Effective mass along ∇x from the ground state's density, in an oblique lattice with plane group p2

In the infinite continuum, H = −∇² + (∇²√ρ)/√ρ has ground state √ρ, where

ρ = 1 + 0.25 C₁ − 0.25 C₂ + 0.35 C₃
C₁ = cos x
C₂ = cos y
C₃ = cos(x + y)

The coordinates are the phases of the reciprocal basis vectors, in which ∇² = ∂x² + 0.5∂x∂y + 1.25∂y². For small k along ∇x the lowest band is φ|k|². Bound φ = m/m*, which is also a mean-field condensate's superfluid fraction at this density.

Bounds are rounded outwards (lower ones down, upper ones up). Percentages come from the printed numbers.

For periodic u, the state √ρ exp(iκ(x + u)) has energy κ²J, where J = ⟨ρ|∇(x + u)|²⟩ is a mean over the cell. The best u is exact to order κ², so φ = min J. Subdivision and a term-by-term estimate prove 0.15 ≤ ρ ≤ 1.44, so φ ≥ 0.15. By Cauchy–Schwarz, any conserved current also gives a lower bound. A uniform one gives φ ≥ 1/⟨1/ρ⟩ ≥ 0.77. At fixed x, ρ averages to 1 + 0.25 cos x, so the best u(x) gives the harmonic mean of that, φ ≤ 0.969.

Any u has a residual r = ∇·ρ∇(x + u), and correcting it would lower J by exactly ⟨r (−∇·ρ∇)⁻¹ r⟩. Replacing ρ there by its extremes puts the minimum between J − R/0.15 and J − R/1.44, where R = ⟨r (−∇²)⁻¹ r⟩. These nine waves are needed, with −∇²f = tf:

wave | t | mean square
f₁ = sin x | 1 | 1/2
f₂ = sin y | 1.25 | 1/2
f₃ = sin(x + y) | 2.75 | 1/2
f₄ = sin(x − y) | 1.75 | 1/2
f₅ = sin 2x | 4 | 1/2
f₆ = sin 2y | 5 | 1/2
f₇ = sin(2x + y) | 6.25 | 1/2
f₈ = sin(x + 2y) | 7 | 1/2
f₉ = sin(2x + 2y) | 11 | 1/2

∇x·∇C₁ = −f₁, ∇x·∇C₂ = −0.25 f₂ and ∇x·∇C₃ = −1.25 f₃. So u = 0 has r = −0.25 f₁ + 0.0625 f₂ − 0.4375 f₃ and R = 0.25²×(1/2)/1 + 0.0625²×(1/2)/1.25 + 0.4375²×(1/2)/2.75 ≈ 0.06761, giving 0.549 ≤ φ ≤ 0.954, which gains nothing from below. Next vary u in f₁, f₂ and f₃.

−∇·(C₁∇f₁) = f₅
−∇·(C₂∇f₁) = (5/8) f₃ + (3/8) f₄
−∇·(C₃∇f₁) = (1/8) f₂ + (9/8) f₇
−∇·(C₁∇f₂) = (3/4) f₃ − (1/2) f₄
−∇·(C₂∇f₂) = (5/4) f₆
−∇·(C₃∇f₂) = (1/8) f₁ + (11/8) f₈
−∇·(C₁∇f₃) = (3/4) f₂ + 2 f₇
−∇·(C₂∇f₃) = (5/8) f₁ + (17/8) f₈
−∇·(C₃∇f₃) = (11/4) f₉

With coefficients c₁, c₂ and c₃, J = 1 + 0.25 c₁ − 0.0625 c₂ + 0.4375 c₃ + 0.5 c₁² + 0.04375 c₁c₂ − 0.15625 c₁c₃ + 0.625 c₂² + 0.1875 c₂c₃ + 1.375 c₃². Near its minimum, u = −0.28 f₁ + 0.09 f₂ − 0.18 f₃ has J ≈ 0.9224 and
r = −0.0020625 f₁ − 0.004 f₂ − 0.003125 f₃ − 0.015 f₄ + 0.07 f₅ + 0.028125 f₆ + 0.20025 f₇ − 0.1389375 f₈ + 0.17325 f₉.
Then R ≈ 0.00672 (its largest parts being 48% from f₇, 21% from f₈ and 20% from f₉), so 0.877 ≤ φ ≤ 0.918. The best u has the symmetry of ∇x·∇ρ, and all such waves up to a cutoff give:

symmetrized waves in u | J ≤ | φ ≥ | φ ≤ | width/(1 − φ) | time
4 with t ≤ 2.75 | 0.923 | 0.877 | 0.918 | 46% | 1 ms
9 with t ≤ 6.25 | 0.918 | 0.890 | 0.915 | 28% | 4 ms
20 with t ≤ 13.75 | 0.9126 | 0.9060 | 0.9119 | 6.6% | 1 ms
44 with t ≤ 30.25 | 0.91115 | 0.91008 | 0.91104 | 1.1% | 5 ms
98 with t ≤ 68 | 0.910875 | 0.910805 | 0.910868 | 0.071% | 2 ms
217 with t ≤ 149 | 0.9108554 | 0.9108541 | 0.9108553 | 0.0013% | 6 ms

So 1.0978692 ≤ m*/m ≤ 1.0978707. Second order in ρ − 1 gives 1 − 0.06761, which is provably too high, by about 24% of 1 − φ. Along ∇y, φ lies in [0.9029, 0.9030], so that direction is heavier.

Changing the modulation gives:

ρ | second order | certified φ
1 + 0.125 C₁ − 0.125 C₂ + 0.175 C₃ | 0.9831 | [0.9815, 0.9816]
1 − 0.125 C₁ + 0.125 C₂ − 0.175 C₃ | 0.9831 | [0.9837, 0.9838]
1 − 0.25 C₂ + 0.35 C₃ | 0.9636 | [0.9609, 0.9610]
1 + 0.25 C₁ + 0.35 C₃ | 0.9339 | [0.9283, 0.9284]
1 + 0.25 C₁ − 0.25 C₂ | 0.9672 | [0.9660, 0.9661]